Glauber dynamics of the Ising ferromagnet in a field on the honeycomb lattice with a site on every edge

Every site of the honeycomb lattice with a site on every edge (each corner site has 3 neighbours; each edge site has 2 neighbours) has a spin + or −. A configuration's weight has a factor 3 per bond with equal spins and 5 per +. At rate 1 each site is redrawn given the rest. Bound the generator's least nonzero decay rate Δ, for all large periodic systems whose sides are multiples of 6 cells.

All bounds and ranges are rounded outwards (lower limits down, upper ones up). The percentage width comes from the printed bounds.

Dobrushin's bound. A one-site difference between two coupled copies heals at rate 1. It spreads to a neighbour no faster than its influence, the total variation by which it changes that neighbour's law. So Δ ≥ 1 − Σ influence. Throughout, outside neighbours are treated as independent, even if shared or adjacent, which only adds cases. A site's law, as one neighbour (the partner) changes, with one row for each value of its odds:
other neighbours | odds +:− without the partner | P(+) if the partner is +, − | influence
corner site:
++ | 45:1 | 135/136, 15/16 | 15/272
+− | 5:1 | 15/16, 5/8 | 5/16
−− | 5:9 | 5/8, 5/32 | 15/32
edge site:
+ | 15:1 | 45/46, 5/6 | 10/69
− | 5:3 | 5/6, 5/14 | 10/21
Here weighting corner and edge sites 5:4 multiplies each term by the neighbour's weight over the site's, and 1 − max((12/5)·10/21, (5/2)·15/32) is −11/64, so it fails.

Pairs. Minus the generator is a sum H of projectors hₓ = 1 − (conditional average over site x), which commute unless adjacent, so H² ≥ H + Σ{h,h′} over bonds. Also {h,h′} ≥ −c(th + h′/t) for any t > 0, with c the two sites' maximal correlation given the rest. The largest distinct values:
their odds without each other | joint weights | c²
45:1, 15:1 | [[675,15], [5,1]] | 600²/(690·6·680·16) = 25/3128
45:1, 5:3 | [[675,135], [5,9]] | 5400²/(810·14·680·144) = 25/952
5:1, 15:1 | [[225,5], [15,3]] | 600²/(230·18·240·8) = 25/552
5:1, 5:3 | [[75,15], [5,9]] | 600²/(90·14·80·24) = 25/168
5:9, 15:1 | [[225,5], [135,27]] | 5400²/(230·162·360·32) = 25/368
5:9, 5:3 | [[25,5], [15,27]] | 600²/(30·42·40·32) = 25/112
So c ≤ 0.4725. Then weighting corner and edge sites 5:4 multiplies each term by the neighbour's weight over the site's, and 1 − max((12/5)·0.4725, (5/2)·0.4725) is about −0.18, so it fails.

The coefficient of h may depend on the other sites, which h leaves alone. An exact check shows {h,h′} + ah + a′h′ ≥ 0 with these a, listed by the site's odds without its partner, for partner +, −:
corner site: 45:1 → 0.27, −0.07; 5:1 → 0.44, 0.11; 5:9 → 0.59, 0.27
edge site: 15:1 → 0.4, 0.08; 5:3 → 0.72, 0.4
Over its bonds, a site's a add up to 3·0.27 = 0.81 amid +++ (corner); −0.07 + 2·0.44 = 0.81 amid ++− (corner); 2·0.11 + 0.59 = 0.81 amid +−− (corner); 3·0.27 = 0.81 amid −−− (corner); 2·0.4 = 0.8 amid ++ (edge); 0.08 + 0.72 = 0.8 amid +− (edge); 2·0.4 = 0.8 amid −− (edge). The largest possible sum is 0.81, so Δ ≥ 0.19.

Clusters. A semidefinite program shares the products in H² among the bonds and the connected sets of k sites, so that each set's Σb{h,h′} + Σah is ≥ 0 for every boundary. Then Δ ≥ 1 − Σa, summed over the sets that contain a site.
k | shapes | boundary cases | Δ ≥ (each a constant) | Δ ≥ (each a depends on the neighbours) | unknowns in the latter | seconds
2 | 1 | 6 | fails (≈ −0.16) | 0.214 | 10 | 0.01
3 | 2 | 18 | 0.0480 | 0.411 | 33 | 0.03
4 | 2 | 22 | 0.233 | 0.567 | 48 | 0.09
5 | 3 | 37 | 0.331 | 0.669 | 80 | 0.8
Without the positive products of non-neighbours, k = 5 gives 0.255.

Upper bound. Δ ≤ ⟨H²⟩/⟨H⟩ for any test function. Take Σεₓuₓ, with u = 1, −1 on +, − and ε of one sign, of size 2:1 on corner and edge sites. With dₓ = hₓuₓ, the ratio is 1 + 2Σ_bonds Re(ε*ε′)⟨dd′⟩/Σ_sites |ε|²⟨d²⟩. Each average lies between its extremes over all boundary conditions of a surrounding patch:
patch | ⟨d²⟩ corner | ⟨d²⟩ edge | ⟨dd′⟩ | Δ ≤
5 sites (0.01 s) | 0.045 to 0.166 | 0.094 to 0.31 | −0.0527 to −0.0067 | 0.929
10 sites (0.01 s) | 0.0458 to 0.0694 | 0.096 to 0.112 | −0.0132 to −0.0069 | 0.815
14 sites (0.02 s) | 0.046 to 0.0495 | 0.096 to 0.103 | −0.00845 to −0.007 | 0.762
20 sites (0.4 s) | 0.046 to 0.0472 | 0.0965 to 0.0973 | −0.00736 to −0.00701 | 0.749
Per cell, the last is 1 + (−24·0.00701)/(8·0.0472 + 3·0.0973). So 0.669 ≤ Δ ≤ 0.749, a width of 11% of the upper bound.